Raising a lower bound with dressed operators: 8 electrons in 6 orbitals of dihydroxycarbene with its O1–C–O3–H5 dihedral at 180°

Dihydroxycarbene (CH₂O₂, SMILES O[C]O, with its heavy atoms numbered from the left), turned about its C–O3 bond so that the dihedral O1–C–O3–H5 is 180° (from 0°). Bond lengths in Å: C–O3 1.29. We keep 8 electrons in 6 delocalized RHF/cc-pVDZ orbitals, named by their main parts, and freeze the other 16. Filled in the mean field: 1 = σ(C–O3) + sp(O3), 2 = σ(C–O3) − sp(O3) + sp(C), 3 = p(O3), 4 = sp(C). Empty: 5 = p(C), 6 = σ*(C–O3).

Let a_p and b_p remove an up and a down electron from orbital p, and E_pq = a_p†a_q + b_p†b_q. Then H = Σ h_pq E_pq + ½ Σ (pq|rs) (E_pq E_rs − δ_qr E_ps) is defined by these rounded integrals, with h_pq = h_qp and (pq|rs) = (qp|rs) = (rs|pq). Any others are set to zero. That can drop small repulsion integrals, apart from their mean field, which we add to h. With that and the rounding, this H is only a model of the active space. Energies are in millihartree.
h11 = −5395, h22 = −4503, h33 = −4469, h44 = −3265, h55 = −3195, h66 = −3629, h12 = −13, h14 = 226, h16 = 465, h24 = 381, h26 = −36, h35 = 346, h46 = −323
(11|11) = 854, (11|22) = 647, (11|33) = 676, (11|44) = 436, (11|55) = 483, (11|66) = 700, (22|22) = 687, (22|33) = 618, (22|44) = 406, (22|55) = 411, (22|66) = 554, (33|33) = 700, (33|44) = 372, (33|55) = 414, (33|66) = 560, (44|44) = 569, (44|55) = 499, (44|66) = 499, (55|55) = 568, (55|66) = 536, (66|66) = 686
(12|12) = 102, (13|13) = 98, (14|14) = 25, (15|15) = 21, (16|16) = 136, (23|23) = 42, (24|24) = 90, (25|25) = 27, (26|26) = 51, (34|34) = 9, (35|35) = 70, (36|36) = 27, (45|45) = 53, (46|46) = 55, (56|56) = 37
(11|12) = 14, (11|14) = −74, (11|16) = −120, (11|24) = −84, (11|26) = 23, (11|35) = −68, (11|46) = 66, (22|12) = −57, (22|14) = −13, (22|16) = −86, (22|24) = −113, (22|26) = −24, (22|35) = −89, (22|46) = 70, (33|12) = −30, (33|14) = −38, (33|16) = −121, (33|24) = −102, (33|26) = −22, (33|35) = −115, (33|46) = 74, (44|12) = 52, (44|16) = 31, (44|24) = 75, (44|26) = 31, (44|35) = 38, (44|46) = −36, (55|12) = 54, (55|14) = −10, (55|16) = 47, (55|24) = 47, (55|26) = 50, (55|35) = 50, (55|46) = −18, (66|12) = 58, (66|14) = −52, (66|16) = −30, (66|24) = −19, (66|26) = 35, (66|35) = −13, (66|46) = 22
(12|14) = −20, (12|16) = 41, (12|24) = 51, (12|26) = 21, (12|35) = 42, (13|15) = −8, (13|23) = −23, (13|25) = 31, (13|36) = −27, (13|45) = 13, (13|56) = 36, (14|16) = 23, (14|24) = 13, (14|35) = 8, (15|23) = 16, (15|25) = 9, (15|36) = 18, (15|45) = 16, (15|56) = 15, (16|24) = 60, (16|26) = 45, (16|35) = 71, (16|46) = −44, (23|25) = −10, (23|34) = −9, (23|45) = 13, (24|26) = 39, (24|35) = 60, (24|46) = −37, (25|34) = 11, (25|45) = 25, (25|56) = 21, (26|35) = 34, (26|46) = −14, (34|45) = 11, (35|46) = −32, (45|56) = 16

E₀ is the lowest energy of this finite-basis H for 8 electrons with total spin 0. ⟨H⟩ is linear in the moments γ_pq = ⟨E_pq⟩ and Γ(pq|rs) = ⟨E_pq E_rs⟩ − δ_qr γ_ps, the spin-free one- and two-electron reduced density matrices (RDMs). As H is real, we can take the state to be real, with γ_pq = γ_qp and Γ(pq|rs) = Γ(rs|pq) = Γ(qp|sr). Minimizing ⟨H⟩ over all values of the moments that meet a chosen set of necessary conditions is a semidefinite program, and gives a lower bound (the variational 2-RDM method, or bootstrap).

Our operators are the excitations E_pq, the triplet excitations M_pq = √6 b_p†a_q, the singlet pairs S_pq = b_q a_p + b_p a_q, the triplet pairs T_pq = √6 a_q a_p, the hole pairs S† and T†, and c_p = √2 a_p and c†. The square roots only clear fractions. Averaging a state over all directions of its spin leaves γ and Γ unchanged, so we always do so, for trial states too. Then γ and Γ determine the averages of our operators' products. Normal ordering gives
⟨S_pq†S_rs⟩ = Γ(pr|qs) + Γ(ps|qr)
For holes, add 2δ_pq w_rs + 2δ_rs w_pq − δ_ps w_rq − δ_rq w_ps to each Γ(pq|rs), where w = δ − γ.

The N-representability conditions that we impose are:
- Sum rules, two for the number of electrons and one for the total spin: Σ γ_pp = 8, Σ_r Γ(pq|rr) = 7γ_pq and Σ_r Γ(pr|rq) = −2γ_pq.
- Box bounds: 0 ≤ γ_pp ≤ 2, 0 ≤ Γ(pp|qq) ≤ 4, and any other γ is within ±1 and Γ within ±2.
- ⟨A†A⟩ ≥ 0 for each single operator A above.
- The square O†O has ⟨O†O⟩ ≥ 0 for every real combination O of the operators in a chosen basis, so that their moment matrix ⟨A†B⟩ is positive semidefinite. It has a block for each type of operator, and the constant 1 counts as type E. Complete blocks give the P (S, T), Q (S†, T†) and G (E, M) conditions.

This H is small enough to diagonalize, so we do that first. To make a trial state, we take the main kets of the exact lowest state, and optimize and round their amplitudes. This trial state, which we don't normalize, gives an upper bound. In its kets, pq creates the singlet pair a_p†b_q† + a_q†b_p†, and pp creates a_p†b_p†.
ψ = 500|11 22 33 44⟩ − 43|11 22 33 55⟩ − 27|11 22 44 55⟩ − 21|22 33 44 66⟩ + 18|11 22 35 44⟩ − 15|11 22 33 66⟩ + 15|11 24 33 55⟩ + 12|11 22 35 46⟩ − 11|16 22 35 44⟩ − 10|11 33 44 66⟩ − 10|14 22 33 66⟩ − 9|11 26 35 44⟩ − 9|11 33 44 55⟩ + 9|12 33 44 66⟩ − 6|11 22 44 66⟩ + 5|13 22 44 56⟩ + 5|14 22 33 55⟩ + 4|11 22 33 46⟩ − 4|11 22 46 55⟩ − 4|11 24 33 66⟩ + 3|12 33 44 55⟩ + 3|16 22 44 55⟩ − 3|22 33 44 55⟩ + 2|11 24 35 66⟩ + 2|11 26 44 55⟩
Its energy is U ≈ −20602.011, and its correlation energy, counted from its first ket, is 36. The orbitals hold 1.99, 1.99, 1.98, 1.98, 0.03 and 0.02 electrons, each rounded separately. By the gap we mean U minus the lower bound, and by a gain or loss a rise or fall of the lower bound. We also solve with complete blocks beforehand, and use that bound and E₀ to judge our progress and decide when to stop.

We start with these operators in the basis:
Complete blocks: E, M, S, T†
The bound is then −20611.63.

The solver's cost grows with the size of the moment matrix, so here we add dressed operators: fixed combinations of up to 8 terms, each of which takes only one row. To find candidates, we take the matrix that each block would have if it were complete, as 1 − θ times its value at the minimizer plus θ times its value in ψ. We search it for small submatrices with a negative eigenvalue, and round the lowest eigenvectors of the most promising. There are three ways to use each: imposing only its own square, adding it to the basis as one operator, so that it can mix with the others in its block, and adding each of its terms separately. Each way includes the one before. At each step we try each candidate as one operator, and keep the one that gains most. Afterwards we compare the three ways for the winner and a random sample of the others. Choices are made before rounding, and ties or very near ties are broken arbitrarily. Gains, losses and computed bounds follow from the rounded gaps, so a very small gain or loss shows as zero. Moments, matrix entries, weights and other diagnostics are each rounded from unrounded values, so they can disagree in the last digits, or show as zero when small. Numbers are computed in floating point unless they are called proved. Proved bounds are rounded outwards, and the windows between them come from the printed numbers, as do percentages. By the minimizer we mean the optimal moments, taken near their analytic centre if they aren't unique.

The dual solution is a certificate: it writes ⟨H⟩ as the bound plus nonnegative terms, such as weighted squares. A term's slack is its value in ψ, so the slacks add up to the gap and show where the bound, or ψ, falls short. In a tight certificate, an operator's square can therefore have a large weight only if the operator nearly annihilates ψ. A certificate's split into squares isn't unique, so squares that we quote in different places can come from different splits. If a square averages to −v at the minimizer, forcing it up to zero should raise the bound by about kv²/2, where k is its stiffness. A new operator often gains more than that, since it allows other squares too. One extra solve gives the stiffness of every square: 1/k = gᵀ(∇²Φ)⁻¹g, where g is the gradient of that average with respect to the independent moments, and Φ = −μ Σ log det is the interior-point solver's barrier, summed over the blocks and scalar inequalities, at the central path's point with μ = gap/200.

Step 1. The gap is 9.62. We try 5 candidates.
Terms with most slack, taking at most one from each block: the square of E44 + 0.85 E35 + 0.81 E55 − 1.7 + … with weight 151 has 3.0; the square of S66 + 0.8 S55 + 0.14 S44 + 0.1 S33 + … with weight 45 has 1.1.
The off-diagonal moments that lower the minimizer's energy most, relative to ψ, are Γ(35|35) = −0.18 (−0.11 in ψ; coefficient 70 in ⟨H⟩, counting every term with this moment), Γ(33|35) = 0.086 (0.071 in ψ; coefficient −230 in ⟨H⟩), Γ(16|16) = −0.108 (−0.082 in ψ; coefficient 136 in ⟨H⟩) and Γ(22|35) = 0.150 (0.131 in ψ; coefficient −178 in ⟨H⟩).
The minimizer has Γ(44|44) = 1.937 (1.97 in ψ), Γ(33|33) = 1.940 (1.98 in ψ), Γ(35|35) = −0.18 (−0.11 in ψ; coefficient 70 in ⟨H⟩), γ33 = 1.970, γ44 = 1.966, γ55 = 0.06, Γ(34|34) = 0.000, Γ(45|45) = −0.20 and Γ(55|55) = 0.05. For O = S33† + S44† + 0.2 S55†,
⟨O†O⟩ = [4 − 4γ33 + 2Γ(33|33)] + [4 − 4γ44 + 2Γ(44|44)] + 0.04[4 − 4γ55 + 2Γ(55|55)] + 4Γ(34|34) + 0.8Γ(35|35) + 0.8Γ(45|45) = 0.000 + 0.010 + 0.154 + 0.000 − 0.144 − 0.160 = −0.140, against 0.022 in ψ.
θ | O | ⟨O†O⟩ | in ψ | k | kv²/2 | gain from its square | as one operator | as separate terms
0 | S44† + 0.9 S33† + 0.6 S11† + 0.6 S22† + 0.2 S55† + 0.1 S66† | −0.30 | 0.014 | 62 | 2.8 | 3.93 | 3.93 | 4.79
0 | S33† + S44† + 0.2 S55† | −0.14 | 0.022 | 110 | 1.1 | 1.45 | 1.45 | 1.89
0 | S33† + 0.1 S55† | −0.033 | 0.010 | 2200 | 1.2 | 1.00 | 1.00 | 1.33
0 | S44† + 0.9 S33† + 0.6 S22† + 0.2 S55† + 0.1 S66† | −0.22 | 0.023 | 89 | 2.2 | 3.27 | 3.27 | 4.02
0 | S33† + 0.6 S22† + 0.1 S55† | −0.067 | 0.0081 | 610 | 1.4 | 1.60 | 1.60 | 1.75
We keep S44† + 0.9 S33† + 0.6 S11† + 0.6 S22† + 0.2 S55† + 0.1 S66†. To see why S44† and S55† go together, note that S44†|11 22 33 55⟩ = S55†|11 22 33 44⟩. These kets have amplitudes −43 and 500 in ψ, so they cancel in S44† + 0.086 S55†. Its square averages to 0.0036 in ψ, against 0.032 for S44† alone.

Step 2. The gap is 5.69. We try 6 candidates, and show 5.
Terms with most slack: the square of E16 + 0.8 E35 + 0.75 E55 − 1 + … with weight 141 has 1.3; the square of M66 − 0.8 M14 + 0.61 M44 − 0.48 M41 + … with weight 14 has 0.6; the square of S44† + 0.9 S33† + 0.6 S11† + 0.6 S22† + … with weight 29 has 0.42.
Off the diagonal, the energy is lowered most by γ35 = 0.060 (0.065 in ψ; coefficient 692 in ⟨H⟩), Γ(16|16) = −0.102 (−0.082 in ψ; coefficient 136 in ⟨H⟩), Γ(46|46) = −0.10 (−0.06 in ψ; coefficient 55 in ⟨H⟩) and Γ(26|26) = −0.074 (−0.039 in ψ; coefficient 51 in ⟨H⟩).
The minimizer has Γ(33|33) = 1.961 (1.975 in ψ) and γ35 = 0.060 (0.065 in ψ; coefficient 692 in ⟨H⟩). For A = S33† and B = S35†,
⟨A†A⟩ = 4 − 4γ33 + 2Γ(33|33) = 0
⟨A†B⟩ = −2γ35 + 2Γ(33|35) = 0.020, ⟨B†B⟩ = 2 − γ33 − γ55 + Γ(33|55) + Γ(35|53) = 0.022
So O = A − 0.6B has ⟨O†O⟩ = −0.016, against 0.0063 in ψ.
θ | O | ⟨O†O⟩ | in ψ | k | kv²/2 | gain from its square | as one operator | as separate terms
0 | S24† + S44† − 0.7 S11† + 0.6 S14† + 0.1 S55† | −0.061 | 0.0030 | 360 | 0.67 | 0.58 | 0.58 | 1.56
0 | S33† − 0.6 S35† | −0.016 | 0.0063 | 1900 | 0.24 | 0.34 | 0.59 | 0.61
0.7 | S44† + 0.9 S24† − 0.6 S11† + 0.5 S14† + 0.1 S55† | −0.051 | 0.0017 | 460 | 0.60 | 0.56 | 0.57 | 1.56
0.7 | S33† − 0.3 S35† + 0.04 S55† | −0.016 | 0.0007 | 2500 | 0.32 | 0.33 | 0.33 | 0.96
0 | S24† + 0.6 S44† + 0.1 S55† | −0.016 | 0.0020 | 2200 | 0.28 | 0.27 | 0.41 | 1.13
We keep S33† − 0.6 S35†. Since S35† puts an electron into the nearly full p(O3), it nearly annihilates ψ, and its square averages to only 0.018 there.

Step 3. The gap is 5.10. We try 7 candidates, and show 5.
For A = S13† and B = S56†,
⟨A†A⟩ = 2 − γ11 − γ33 + Γ(11|33) + Γ(13|31) = 0.0018
⟨A†B⟩ = Γ(15|36) + Γ(16|35) = −0.121, ⟨B†B⟩ = 2 − γ55 − γ66 + Γ(55|66) + Γ(56|65) = 1.95
So O = A + 0.06B has ⟨O†O⟩ = −0.0057, against 0.00078 in ψ.
θ | O | ⟨O†O⟩ | in ψ | k | kv²/2 | gain from its square | as one operator | as separate terms
0 | S44† + 0.6 S24† + 0.4 S22† + 0.3 S14† + 0.1 S55† + 0.06 S66† | −0.029 | 0.0055 | 970 | 0.41 | 0.49 | 0.70 | 1.64
0.7 | S44† + 0.8 S24† − 0.4 S11† + 0.4 S14† − 0.3 S33† + 0.1 S55† | −0.035 | 0.0006 | 680 | 0.42 | 0.40 | 0.54 | 1.77
0.7 | S44† + 0.9 S24† + 0.1 S55† + 0.03 S66† | −0.024 | 0.0012 | 890 | 0.26 | 0.29 | 0.67 | 1.27
0 | S13† + 0.06 S56† | −0.0057 | 0.00078 | 14000 | 0.23 | 0.22 | 0.22 | 0.22
0 | S11† + 0.05 S66† | −0.0042 | 0.00054 | 7600 | 0.07 | 0.09 | 0.24 | 0.29
We keep S44† + 0.6 S24† + 0.4 S22† + 0.3 S14† + 0.1 S55† + 0.06 S66†. Since S14† puts an electron into the nearly full σ(C–O3) + sp(O3), it nearly annihilates ψ, and its square averages to only 0.0019 there.

Step 4. The gap is 4.40. We try 7 candidates, and show 4.
The minimizer has Γ(26|26) = −0.07 (−0.04 in ψ; coefficient 51 in ⟨H⟩) and Γ(16|16) = −0.106 (−0.082 in ψ; coefficient 136 in ⟨H⟩). For A = S11†, B = S22†, C = S24† and D = S66†,
⟨A†A⟩ = 4 − 4γ11 + 2Γ(11|11) = 0.006
⟨A†B⟩ = 2Γ(12|12) = 0.000, ⟨B†B⟩ = 4 − 4γ22 + 2Γ(22|22) = 0.006
⟨A†C⟩ = 2Γ(12|14) = 0.005, ⟨B†C⟩ = −2γ24 + 2Γ(22|24) = 0.005, ⟨C†C⟩ = 2 − γ22 − γ44 + Γ(22|44) + Γ(24|42) = 0.002
⟨A†D⟩ = 2Γ(16|16) = −0.21, ⟨B†D⟩ = 2Γ(26|26) = −0.15, ⟨C†D⟩ = 2Γ(26|46) = 0.01, ⟨D†D⟩ = 4 − 4γ66 + 2Γ(66|66) = 3.94
So O = A + 0.8B − 0.6C + 0.1D has ⟨O†O⟩ = −0.028, against 0.0062 in ψ.
θ | O | ⟨O†O⟩ | in ψ | k | kv²/2 | gain from its square | as one operator | as separate terms
0.7 | S11† + 0.8 S22† − 0.6 S24† + 0.4 S33† − 0.3 S44† + 0.07 S66† | −0.036 | 0.0011 | 620 | 0.40 | 0.47 | 0.57 | 1.14
0.7 | S11† + 0.7 S22† − 0.6 S24† + 0.07 S66† | −0.025 | 0.0008 | 1200 | 0.38 | 0.46 | 0.61 | 1.11
0 | S13† + 0.05 S56† | −0.0046 | 0.00026 | 25000 | 0.26 | 0.17 | 0.17 | 0.17
0 | S11† + 0.8 S22† − 0.6 S24† + 0.1 S66† | −0.028 | 0.0062 | 870 | 0.34 | 0.39 | 0.65 | 1.11
We keep S11† + 0.8 S22† − 0.6 S24† + 0.1 S66†. Note that S11†|22 33 44 66⟩ = S66†|11 22 33 44⟩. These kets have amplitudes −21 and 500 in ψ, so they cancel in S11† + 0.042 S66†. Its square averages to 0.00025 in ψ, against 0.0070 for S11† alone.

Step 5. The gap is 3.75. We try 8 candidates, and show 6.
Terms with most slack: the square of E16 + 0.58 E35 − 0.49 E46 − 0.56 + … with weight 293 has 0.8; the square of S44† + 0.7 S22† + 0.47 S11† + 0.26 S33† + … with weight 41 has 0.32; the square of T15† + 0.65 T36† + 0.55 T25† + 0.51 T45† + … with weight 57 has 0.27.
Off the diagonal, the energy is lowered most by Γ(16|16) = −0.100 (−0.082 in ψ; coefficient 136 in ⟨H⟩), Γ(16|33) = 0.003 (−0.003 in ψ; coefficient −242 in ⟨H⟩), Γ(46|46) = −0.085 (−0.058 in ψ; coefficient 55 in ⟨H⟩) and γ35 = 0.0635 (0.0653 in ψ; coefficient 692 in ⟨H⟩).
For A = S24†, B = S44† and C = S55†,
⟨A†A⟩ = 2 − γ22 − γ44 + Γ(22|44) + Γ(24|42) = 0.0027
⟨A†B⟩ = −2γ24 + 2Γ(24|44) = 0.004, ⟨B†B⟩ = 4 − 4γ44 + 2Γ(44|44) = 0.047
⟨A†C⟩ = 2Γ(25|45) = −0.139, ⟨B†C⟩ = 2Γ(45|45) = −0.33, ⟨C†C⟩ = 4 − 4γ55 + 2Γ(55|55) = 3.90
So O = A + 0.3B + 0.06C has ⟨O†O⟩ = −0.0052, against 0.00027 in ψ.
θ | O | ⟨O†O⟩ | in ψ | k | kv²/2 | gain from its square | as one operator | as separate terms
0 | S13† + 0.05 S56† | −0.0045 | 0.00026 | 23000 | 0.23 | 0.14 | 0.14 | 0.15
0 | S24† + 0.6 S11† + 0.6 S44† + 0.5 S12† + 0.5 S33† + 0.1 S55† + 0.08 S66† | −0.018 | 0.0052 | 740 | 0.12 | 0.16 | 0.22 | 0.70
0 | S24† + 0.3 S16† + 0.3 S44† + 0.06 S55† | −0.0065 | 0.00031 | 8300 | 0.18 | 0.22 | 0.39 | 0.61
0.7 | S24† + 0.6 S11† + 0.6 S44† + 0.5 S12† + 0.4 S33† + 0.1 S55† + 0.05 S66† | −0.017 | 0.0010 | 850 | 0.12 | 0.15 | 0.24 | 0.70
0 | S24† + 0.3 S44† + 0.06 S55† | −0.0052 | 0.00027 | 10000 | 0.14 | 0.15 | 0.30 | 0.43
0 | S45† + 0.4 S36† | −0.0032 | 0.0023 | 11000 | 0.06 | 0.05 | 0.05 | 0.05
We keep S24† + 0.3 S16† + 0.3 S44† + 0.06 S55†. Note that S24†|11 24 33 55⟩ = −S55†|11 22 33 44⟩. These kets have amplitudes 15 and 500 in ψ, so they cancel in S24† + 0.03 S55†. Its square averages to 0.00039 in ψ, against 0.0039 for S24† alone.

Step 6. The gap is 3.36. We try 8 candidates, and show 4.
For A = S13†, B = S34† and C = S56†,
⟨A†A⟩ = 2 − γ11 − γ33 + Γ(11|33) + Γ(13|31) = 0.0009
⟨A†B⟩ = −γ14 + Γ(13|34) + Γ(14|33) = 0.000, ⟨B†B⟩ = 2 − γ33 − γ44 + Γ(33|44) + Γ(34|43) = 0.01
⟨A†C⟩ = Γ(15|36) + Γ(16|35) = −0.094, ⟨B†C⟩ = Γ(35|46) + Γ(36|45) = 0.05, ⟨C†C⟩ = 2 − γ55 − γ66 + Γ(55|66) + Γ(56|65) = 1.95
So O = A − 0.2B + 0.05C has ⟨O†O⟩ = −0.0042, against 0.00021 in ψ.
θ | O | ⟨O†O⟩ | in ψ | k | kv²/2 | gain from its square | as one operator | as separate terms
0 | S13† + 0.05 S56† | −0.0036 | 0.00026 | 21000 | 0.14 | 0.13 | 0.13 | 0.13
0 | S13† − 0.2 S34† + 0.05 S56† | −0.0042 | 0.00021 | 17000 | 0.15 | 0.15 | 0.15 | 0.15
0 | S12† + 0.8 S44† + 0.5 S22† + 0.4 S35† + 0.1 S55† + 0.06 S66† | −0.014 | 0.0027 | 910 | 0.09 | 0.11 | 0.17 | 0.57
0 | S45† + 0.5 S36† | −0.0041 | 0.0024 | 10000 | 0.08 | 0.08 | 0.08 | 0.08
We keep S12† + 0.8 S44† + 0.5 S22† + 0.4 S35† + 0.1 S55† + 0.06 S66†.

Step 7. The gap is 3.19. We try 7 candidates, and show 4.
Slack in each block or other part of the certificate, leaving out any that rounds to zero: single operators 0.03, E 1.34, M 0.83, S 0.17, S† 0.31, T† 0.51.
The minimizer has γ55 = 0.041 (0.034 in ψ) and Γ(35|64) = −0.0126 (−0.0095 in ψ; coefficient −64 in ⟨H⟩). For A = S45†, B = S36† and C = S56†,
⟨A†A⟩ = 2 − γ44 − γ55 + Γ(44|55) + Γ(45|54) = 0
⟨A†B⟩ = Γ(34|65) + Γ(35|64) = −0.0071, ⟨B†B⟩ = 2 − γ33 − γ66 + Γ(33|66) + Γ(36|63) = 0.012
⟨A†C⟩ = −γ46 + Γ(45|56) + Γ(46|55) = −0.02, ⟨B†C⟩ = −γ35 + Γ(35|66) + Γ(36|65) = −0.07, ⟨C†C⟩ = 2 − γ55 − γ66 + Γ(55|66) + Γ(56|65) = 1.95
So O = A + 0.5B + 0.03C has ⟨O†O⟩ = −0.0056, against 0.0012 in ψ.
θ | O | ⟨O†O⟩ | in ψ | k | kv²/2 | gain from its square | as one operator | as separate terms
0 | S45† + 0.5 S36† + 0.03 S56† | −0.0056 | 0.0012 | 11000 | 0.17 | 0.14 | 0.14 | 0.15
0 | S45† + 0.5 S36† | −0.0041 | 0.0024 | 10000 | 0.08 | 0.08 | 0.08 | 0.08
0 | S45† + 0.6 S13† + 0.5 S23† + 0.4 S36† + 0.06 S56† | −0.011 | 0.0013 | 1900 | 0.11 | 0.15 | 0.15 | 0.34
0.7 | S45† + 0.6 S23† + 0.4 S36† + 0.3 S15† + 0.03 S56† | −0.010 | 0.0005 | 3000 | 0.15 | 0.19 | 0.19 | 0.27
We keep S45† + 0.6 S23† + 0.4 S36† + 0.3 S15† + 0.03 S56†.

Step 8. The gap is 3.00. We try 7 candidates, and show 5.
The minimizer has γ55 = 0.040 (0.034 in ψ) and Γ(25|52) = −0.036 (−0.031 in ψ; coefficient 27 in ⟨H⟩). For A = S23†, B = S45† and C = S25†,
⟨A†A⟩ = 2 − γ22 − γ33 + Γ(22|33) + Γ(23|32) = 0.001
⟨A†B⟩ = Γ(24|35) + Γ(25|34) = 0.0024, ⟨B†B⟩ = 2 − γ44 − γ55 + Γ(44|55) + Γ(45|54) = 0.002
⟨A†C⟩ = −γ35 + Γ(22|35) + Γ(23|52) = 0.0020, ⟨B†C⟩ = −γ24 + Γ(24|55) + Γ(25|54) = −0.0033, ⟨C†C⟩ = 2 − γ22 − γ55 + Γ(22|55) + Γ(25|52) = 0.002
So O = A − B − 0.9C has ⟨O†O⟩ = −0.010, against 0.0021 in ψ.
θ | O | ⟨O†O⟩ | in ψ | k | kv²/2 | gain from its square | as one operator | as separate terms
0 | S13† + 0.05 S56† | −0.0034 | 0.00026 | 21000 | 0.12 | 0.11 | 0.11 | 0.12
0 | S24† + 0.9 S14† + 0.9 S33† + 0.6 S44† − 0.4 S11† − 0.3 S46† + 0.14 S55† | −0.019 | 0.0028 | 470 | 0.08 | 0.10 | 0.17 | 0.38
0.7 | S45† − 0.9 S13† − 0.8 S23† + 0.6 S34† + 0.6 S36† + 0.4 S15† − 0.04 S56† | −0.019 | 0.0004 | 550 | 0.10 | 0.11 | 0.13 | 0.28
0 | S23† − S45† − 0.9 S25† | −0.010 | 0.0021 | 1000 | 0.05 | 0.06 | 0.07 | 0.10
0 | S24† + 0.9 S33† + 0.08 S55† | −0.0055 | 0.00095 | 3000 | 0.05 | 0.06 | 0.13 | 0.21
We keep S24† + 0.9 S14† + 0.9 S33† + 0.6 S44† − 0.4 S11† − 0.3 S46† + 0.14 S55†.

Step 9. The gap is 2.828. We try 7 candidates, and show 5.
The minimizer has γ55 = 0.040 (0.034 in ψ) and Γ(25|52) = −0.036 (−0.031 in ψ; coefficient 27 in ⟨H⟩). For A = S25† and B = S45†,
⟨A†A⟩ = 2 − γ22 − γ55 + Γ(22|55) + Γ(25|52) = 0.0023
⟨A†B⟩ = −γ24 + Γ(24|55) + Γ(25|54) = −0.0036, ⟨B†B⟩ = 2 − γ44 − γ55 + Γ(44|55) + Γ(45|54) = 0.0026
So O = A + B has ⟨O†O⟩ = −0.0023, against 0.0015 in ψ.
θ | O | ⟨O†O⟩ | in ψ | k | kv²/2 | gain from its square | as one operator | as separate terms
0 | S13† + 0.05 S56† | −0.0040 | 0.00026 | 25000 | 0.20 | 0.176 | 0.176 | 0.181
0.7 | S13† + 0.04 S56† | −0.0038 | 0.00012 | 28000 | 0.20 | 0.169 | 0.169 | 0.181
0.7 | S13† + 0.5 S23† − 0.3 S36† − 0.3 S45† − 0.2 S34† + 0.05 S56† | −0.0074 | 0.00017 | 5600 | 0.15 | 0.164 | 0.187 | 0.337
0 | S25† + S45† | −0.0023 | 0.0015 | 4800 | 0.013 | 0.020 | 0.020 | 0.023
0 | S33† − 0.4 S16† − 0.4 S35† + 0.04 S55† + 0.02 S66† | −0.0021 | 0.0011 | 12000 | 0.026 | 0.031 | 0.059 | 0.164
We keep S13† + 0.5 S23† − 0.3 S36† − 0.3 S45† − 0.2 S34† + 0.05 S56†. Note that S13†|16 22 35 44⟩ = S56†|11 22 33 44⟩ and S13†|13 22 44 56⟩ = −2 S56†|11 22 33 44⟩. In ψ, |16 22 35 44⟩, |13 22 44 56⟩ and |11 22 33 44⟩ have amplitudes −11, 5 and 500, so they cancel in S13† + 0.042 S56†. Its square averages to 0.00012 in ψ, against 0.0035 for S13† alone.

Step 10. The gap is 2.641. We try 6 candidates, and show 5.
Off the diagonal, the energy is lowered most by Γ(16|16) = −0.099 (−0.082 in ψ; coefficient 136 in ⟨H⟩), Γ(16|33) = 0.004 (−0.003 in ψ; coefficient −242 in ⟨H⟩) and Γ(16|22) = −0.001 (−0.008 in ψ; coefficient −172 in ⟨H⟩).
For A = S12† and B = S66†,
⟨A†A⟩ = 2 − γ11 − γ22 + Γ(11|22) + Γ(12|21) = 0.0002
⟨A†B⟩ = 2Γ(16|26) = −0.071, ⟨B†B⟩ = 4 − 4γ66 + 2Γ(66|66) = 3.95
So O = A + 0.02B has ⟨O†O⟩ = −0.0011, against 0.00018 in ψ.
θ | O | ⟨O†O⟩ | in ψ | k | kv²/2 | gain from its square | as one operator | as separate terms
0 | S11† + 0.9 S12† + 0.3 S44† + 0.08 S66† + 0.05 S55† | −0.0063 | 0.0018 | 2200 | 0.044 | 0.047 | 0.077 | 0.378
0 | S11† + 0.9 S12† + 0.07 S66† | −0.0043 | 0.0013 | 3600 | 0.033 | 0.034 | 0.078 | 0.222
0.7 | S11† + S12† − 0.5 S22† + 0.05 S66† | −0.0066 | 0.00018 | 2100 | 0.046 | 0.046 | 0.068 | 0.360
0 | S12† + 0.02 S66† | −0.0011 | 0.00018 | 68000 | 0.041 | 0.024 | 0.092 | 0.174
0 | S11† + 0.9 S12† + 0.07 S66† + 0.02 S55† | −0.0055 | 0.0012 | 3800 | 0.057 | 0.056 | 0.088 | 0.261
We keep S12† + 0.02 S66†. Note that S12†|12 33 44 66⟩ = −S66†|11 22 33 44⟩. These kets have amplitudes 9 and 500 in ψ, so they cancel in S12† + 0.018 S66†. Its square averages to 0.00016 in ψ, against 0.0014 for S12† alone.

Step 11. The gap is 2.549. We try 7 candidates, and show 5.
Terms with most slack: the square of E16 + 0.47 E35 + 0.45 E26 − 0.88 + … with weight 378 has 0.5; the square of S44† + 0.84 S24† + 0.66 S22† + 0.45 S11† + … with weight 61 has 0.36.
For A = S13†, B = S23†, C = S45† and D = S56†,
⟨A†A⟩ = 2 − γ11 − γ33 + Γ(11|33) + Γ(13|31) = 0.0039
⟨A†B⟩ = −γ12 + Γ(12|33) + Γ(13|32) = 0.0027, ⟨B†B⟩ = 2 − γ22 − γ33 + Γ(22|33) + Γ(23|32) = 0.0010
⟨A†C⟩ = Γ(14|35) + Γ(15|34) = −0.0012, ⟨B†C⟩ = Γ(24|35) + Γ(25|34) = 0.0004, ⟨C†C⟩ = 2 − γ44 − γ55 + Γ(44|55) + Γ(45|54) = 0.004
⟨A†D⟩ = Γ(15|36) + Γ(16|35) = −0.092, ⟨B†D⟩ = Γ(25|36) + Γ(26|35) = −0.039, ⟨C†D⟩ = −γ46 + Γ(45|56) + Γ(46|55) = −0.021, ⟨D†D⟩ = 2 − γ55 − γ66 + Γ(55|66) + Γ(56|65) = 1.95
So O = A − 0.5B + 0.4C + 0.04D has ⟨O†O⟩ = −0.0024, against 0.00061 in ψ.
θ | O | ⟨O†O⟩ | in ψ | k | kv²/2 | gain from its square | as one operator | as separate terms
0.7 | S33† − 0.6 S14† − 0.4 S44† − 0.2 S11† − 0.2 S35† | −0.0041 | 0.00026 | 4000 | 0.034 | 0.039 | 0.087 | 0.286
0.7 | S33† − 0.5 S44† − 0.4 S14† − 0.2 S35† | −0.0035 | 0.00020 | 6600 | 0.040 | 0.045 | 0.085 | 0.155
0 | S33† − 0.5 S14† − 0.5 S44† − 0.2 S35† | −0.0038 | 0.00030 | 5700 | 0.041 | 0.047 | 0.086 | 0.155
0 | S33† − 0.5 S44† − 0.3 S35† | −0.0019 | 0.00013 | 10000 | 0.018 | 0.020 | 0.073 | 0.116
0 | S13† − 0.5 S23† + 0.4 S45† + 0.04 S56† | −0.0024 | 0.00061 | 7500 | 0.022 | 0.034 | 0.036 | 0.099
We keep S33† − 0.6 S14† − 0.4 S44† − 0.2 S11† − 0.2 S35†.

With 11 dressed operators, the bound is −20604.473 and the gap is 2.462. We stop here, because the gap meets our target of 2.465. We did try 7 more candidates, which would have gained up to 0.114, but we leave them out. The operators' squares alone would leave a gap of 4.10, and their separate terms (19 operators) would leave 1.958.
For comparison, a greedy search with up to 11 plain operators picks these, with the gap after each: S22†, S33†, S44† and S55† → 6.94; S66† → 5.60; S11† → 4.83; S24† → 3.84; S35† → 3.34; S12†, S14† and S16† → 2.789.

Completing every block, which gives all of P, Q and G, would leave a gap of 1.914. Adding the T1 and T2 conditions as well, ⟨O†O + OO†⟩ ≥ 0 for every cubic O, would leave 0.572.

The sum-of-squares certificate for the conditions that we chose, rounded to rational numbers and verified in exact arithmetic, proves E₀ ≥ −20604.473. These are some of its main squares:
weight | operator | slack
468 | E16 + 0.32 E35 + 0.31 E26 − 0.36 + … | 0.47
114 | M16 − 0.41 M26 + 0.31 M35 + 0.19 M11 + … | 0.13
94 | E35 + 0.61 E55 + 0.51 E44 − 2.21 + … | 0.12
79 | E56 + 0.7 E31 − 0.46 E34 + 0.37 E32 + … | 0.13
67 | T15† + 0.63 T36† + 0.31 T45† + 0.31 T34† + … | 0.17
55 | S66 + 0.37 S55 − 0.09 S46 + 0.08 S26 + … | 0.12

With the trial state, we have proved −20604.473 ≤ E₀ ≤ −20602.010, a window of 2.463, or 6.8% of ψ's correlation energy. Our earlier diagonalization gave E₀ ≈ −20602.560, so the lower bound is off by 1.913 and the upper by 0.550.